Delsarte–Yudin and Cohn–Woo three-point bounds for 20 axes on ℝP⁷ with the Coulomb repulsion 1/r

N = 20 undirected axes in ℝ⁸ act as classical particles. Two at an angle θ have the distance r = sin θ. The energy E sums 1/r over all 190 pairs, and E₀ is its minimum.

Bounds are rounded outwards (lower ones down, upper ones up). The percentages that pairs and triples leave or close come from the printed bounds.

With t = cos²θ, a pair has f(t) = 1/(1 − t)^(1/2). The zonal polynomials of ℝP⁷ are P₁ = (8t − 1)/7, P₂ = (40t² − 20t + 1)/21, P₃ = (896t³ − 840t² + 180t − 5)/231, P₄ = (3840t⁴ − 5376t³ + 2240t² − 280t + 5)/429, … By the addition theorem, each structure factor S_k = 1 + (1/10) Σ_pairs P_k(t) is a sum of squares. For h = Σ c_k P_k,
E = 200 c₀ − 10 h(1) + Σ_pairs (f − h) + 10 Σ_(k≥1) c_k S_k,
so E₀ ≥ 200 c₀ − 10 h(1) if h ≤ f and c₁, c₂, … ≥ 0.

Where should h touch f? The uniform moments are ⟨t^j⟩ = 1/8, 3/80, … If S₁ to S_m vanished, a particle's 19 partners would have Σ t^j = 20⟨t^j⟩ − 1 = 3/2, −1/4, … up to j = m. Rule m, the Gauss or Radau quadrature for these sums, puts w partners at each root t of a polynomial. As f's derivatives are nonnegative, its Hermite interpolant there is an h ≤ f. Each has c_k ≥ 0, and proves E₀ ≥ 10 Σ w f. The last column is the rule's own 1 + Σ w P_(m+1)(t), which no real configuration can make negative. All entries are calculated from the unrounded t and w.
m | polynomial | t (w) | f(t) | lower bound | S_(m+1)
1 | 38t − 3 | 3/38 (19) | 1.042 | 197.9754 | 0.70
At m = 2, the rule has a root outside (0, 1). Rule 1 has S₃ = 1.4, S₄ = 0.75, S₅ = 1.1, S₆ = 0.95, S₇ = 0.99, and nothing negative up to k = 12, so by duality those degrees add nothing.

The tangent at t = 0.08 is, to 6 decimals,
h = 1.042572 + 0.566615(t − 0.08)
= 0.997243 + 0.566615t
= 1.06807 + 0.495788 P₁.
Here f − h = (t − 0.08)² f⁽²⁾(ξ)/2 ≥ 0, h(1) = 1.563858 and E₀ ≥ 197.975.

Rule 1 needs equiangular axes with Σ_z (x·z)(z·y) = (5/2) x·y. Among the 18 triangles on a pair, positive minus negative products of cosines would number (1/2)/√t = 1.7795, so 9.8898 would be positive, which isn't an integer. About one particle, each of its partners would see others at azimuthal cosines 0.219 (×9.89), −0.391 (×8.11), so (from the unrounded values) their structure factors on S⁶ would start 0, 0, 0.93, 0.63, 1.35, 1.39.

For three distinct particles x, y, z let u = x·y, v = x·z, p = y·z − uv and q = (1 − u²)(1 − v²). The zonal polynomials of the azimuths about x become Q₀ = 1, Q₁ = p, Q₂ = (7p² − q)/6, Q₃ = (3p³ − pq)/2, Q₄ = (33p⁴ − 18p²q + q²)/16, Q₅ = (143p⁵ − 110p³q + 15pq²)/48, … Averaged over triples, for i, j of the parity of k, M_k[i, j] = 18⟨u^i v^j Q_k⟩ + ⟨u^(i+j) (1 − u²)^k⟩ is positive semidefinite, by the same addition theorem, and the Gram determinant requires q ≥ p². A semidefinite program adds this up to total degree D, and interval arithmetic verifies its bound (D = 20 lost precision and is left out).
D | moments | nearest shells t (w) with w > 0.06, uncertified | lower bound | seconds
8 | 14 | 0.08 (19) | no gain | 0.2
12 | 33 | 0.08 (19) | no gain | 0.3
16 | 63 | 0.08 (19) | no gain | 0.8

The best of 1000 numerical descents has, numerically, 4 kinds of site (12 + 4 + 3 + 1), with t from 0.025 to 0.148. Its verified energy gives 197.9754 ≤ E₀ ≤ 198.0490. Random positions average 206.435, so the correlation energy (the amount that the upper bound saves) is 8.386. Pairs alone leave 0.88% of the correlation energy. Triples close 0% of that at D = 8, 0% at D = 12 and 0% at D = 16, leaving 0.88%.